Intermediate Hamiltonians for a sum of two powers

In the continuum in three dimensions, H = −∇² + V(r) (ħ = 1, mass ½), with V(r) = r³ + 4√r. Bound the lowest level E with ℓ = 0 and with ℓ = 1, by splitting off a solvable harmonic Hamiltonian H₀ and projecting the rest on N functions. Errors, in brackets, are relative to the kinetic energy.

Bounds are rounded outwards (lower ones down, upper ones up). Errors come from the printed numbers.

Write H = H₀ + W with W > 0. By Cauchy–Schwarz, W ≥ Σ|i⟩(B⁻¹)ᵢⱼ⟨j| for any N functions, where Bᵢⱼ = ⟨i|1/W|j⟩. Bazley takes H₀'s lowest eigenstates, so the levels are bounded below by those of an N×N matrix, but capped at the first level of H₀ that is left out. Ritz's upper bound uses ⟨i|W|j⟩ in place of B⁻¹. Integrals and eigenvalues are enclosed in interval arithmetic, and errors are measured from the middle of a validated node count's interval. The tables give that matrix's lowest eigenvalue, the cap, and the resulting bounds.

For ℓ = 0, 7.198807 < E < 7.198808, with a kinetic energy near 2.49, and the next level is between 13.89556 and 13.89557, with a kinetic energy near 6.17. The base potential 2.25r² leaves W = 4√r − 2.25r² + r³. H₀'s levels begin 4.5, 10.5 and 16.5, and its first two reduced radial functions are r e^(−3r²/4) and (1 − r²)r e^(−3r²/4). In the first, ⟨1/W⟩ ≈ 0.376086, whose inverse 2.65897 replaces ⟨W⟩ ≈ 2.72675. For N = 2, with normalized functions, B ≈ [[0.376086, 0.0495928], [0.0495928, 0.315377]] and B⁻¹ ≈ [[2.71527, −0.426974], [−0.426974, 3.23795]].
N | matrix's lowest | cap | lower | Ritz | lower, next level
1 | 7.15897 | 10.5 | 7.158 (1.6%) | 7.227 (1.1%) | 10.50 (55%)
2 | 7.1874 | 16.5 | 7.187 (0.47%) | 7.19956 (0.030%) | 13.76 (2.2%)
3 | 7.1878 | 22.5 | 7.187 (0.47%) | 7.19956 (0.030%) | 13.883 (0.20%)
4 | 7.19004 | 28.5 | 7.1900 (0.35%) | 7.19939 (0.023%) | 13.883 (0.20%)
6 | 7.19433 | 40.5 | 7.1943 (0.18%) | 7.19900 (0.0077%) | 13.8860 (0.16%)

Lowering the base to 2.25r² − 9 makes W more nearly constant, but lowers the caps. In its lowest state, ⟨1/W⟩ ≈ 0.0853983, whose inverse 11.7098 replaces ⟨W⟩ ≈ 11.7267. For N = 2, with normalized functions, B ≈ [[0.0853983, 0.00291950], [0.00291950, 0.0803561]] and B⁻¹ ≈ [[11.7244, −0.425971], [−0.425971, 12.4601]].
N | matrix's lowest | cap | lower | Ritz | lower, next level
1 | 7.2098 | 1.5 | 1.50 (229%) | 7.227 (1.1%) | 1.5 (201%)
2 | 7.19757 | 7.5 | 7.1975 (0.053%) | 7.19956 (0.030%) | 7.50 (104%)
3 | 7.19757 | 13.5 | 7.1975 (0.053%) | 7.19956 (0.030%) | 13.50 (6.4%)
4 | 7.19769 | 19.5 | 7.1976 (0.048%) | 7.19939 (0.023%) | 13.8940 (0.025%)
6 | 7.198177 | 31.5 | 7.19817 (0.026%) | 7.19900 (0.0077%) | 13.8942 (0.022%)
The cap sets the lower bound on E at N = 1.
The lowered base gives the better lower bound on E at N = 2, 3, 4 and 6.

For ℓ = 1, 10.5211802 < E < 10.5211803, with a kinetic energy near 4.18, and the next level is between 17.479889 and 17.479890, with a kinetic energy near 8.15. With the base 2.25r², H₀'s levels begin 7.5, 13.5 and 19.5, and its first two reduced radial functions are r²e^(−3r²/4) and (1 − 3r²/5)r²e^(−3r²/4). In the first, ⟨1/W⟩ ≈ 0.335593, whose inverse 2.97980 replaces ⟨W⟩ ≈ 3.07989. For N = 2, with normalized functions, B ≈ [[0.335593, 0.0512004], [0.0512004, 0.271868]] and B⁻¹ ≈ [[3.06795, −0.577781], [−0.577781, 3.78707]].
N | matrix's lowest | cap | lower | Ritz | lower, next level
1 | 10.4798 | 13.5 | 10.479 (1.0%) | 10.580 (1.4%) | 13.50 (49%)
2 | 10.51863 | 19.5 | 10.5186 (0.062%) | 10.52185 (0.016%) | 17.33 (1.8%)
3 | 10.51971 | 25.5 | 10.5197 (0.035%) | 10.52137 (0.0045%) | 17.4756 (0.053%)
4 | 10.51971 | 31.5 | 10.5197 (0.035%) | 10.52131 (0.0031%) | 17.4758 (0.050%)
6 | 10.520536 | 43.5 | 10.52053 (0.016%) | 10.521224 (0.0010%) | 17.4775 (0.029%)

Lowering the base to 2.25r² − 9 makes W more nearly constant, but lowers the caps. In its lowest state, ⟨1/W⟩ ≈ 0.0830145, whose inverse 12.0461 replaces ⟨W⟩ ≈ 12.0799. For N = 2, with normalized functions, B ≈ [[0.083014543, 0.0039427919], [0.0039427919, 0.076522825]] and B⁻¹ ≈ [[12.075633, −0.62218963], [−0.62218963, 13.100054]].
N | matrix's lowest | cap | lower | Ritz | lower, next level
1 | 10.5461 | 4.5 | 4.50 (144%) | 10.580 (1.4%) | 4.5 (159%)
2 | 10.520948 | 10.5 | 10.500 (0.51%) | 10.52185 (0.016%) | 10.50 (86%)
3 | 10.520948 | 16.5 | 10.52094 (0.0057%) | 10.52137 (0.0045%) | 16.50 (12%)
4 | 10.5209599 | 22.5 | 10.52095 (0.0055%) | 10.52131 (0.0031%) | 17.47922 (0.0082%)
6 | 10.521067 | 34.5 | 10.52106 (0.0029%) | 10.521224 (0.0010%) | 17.47950 (0.0048%)
The cap sets the lower bound on E at N = 1 and 2.
The lowered base gives the better lower bound on E at N = 3, 4 and 6.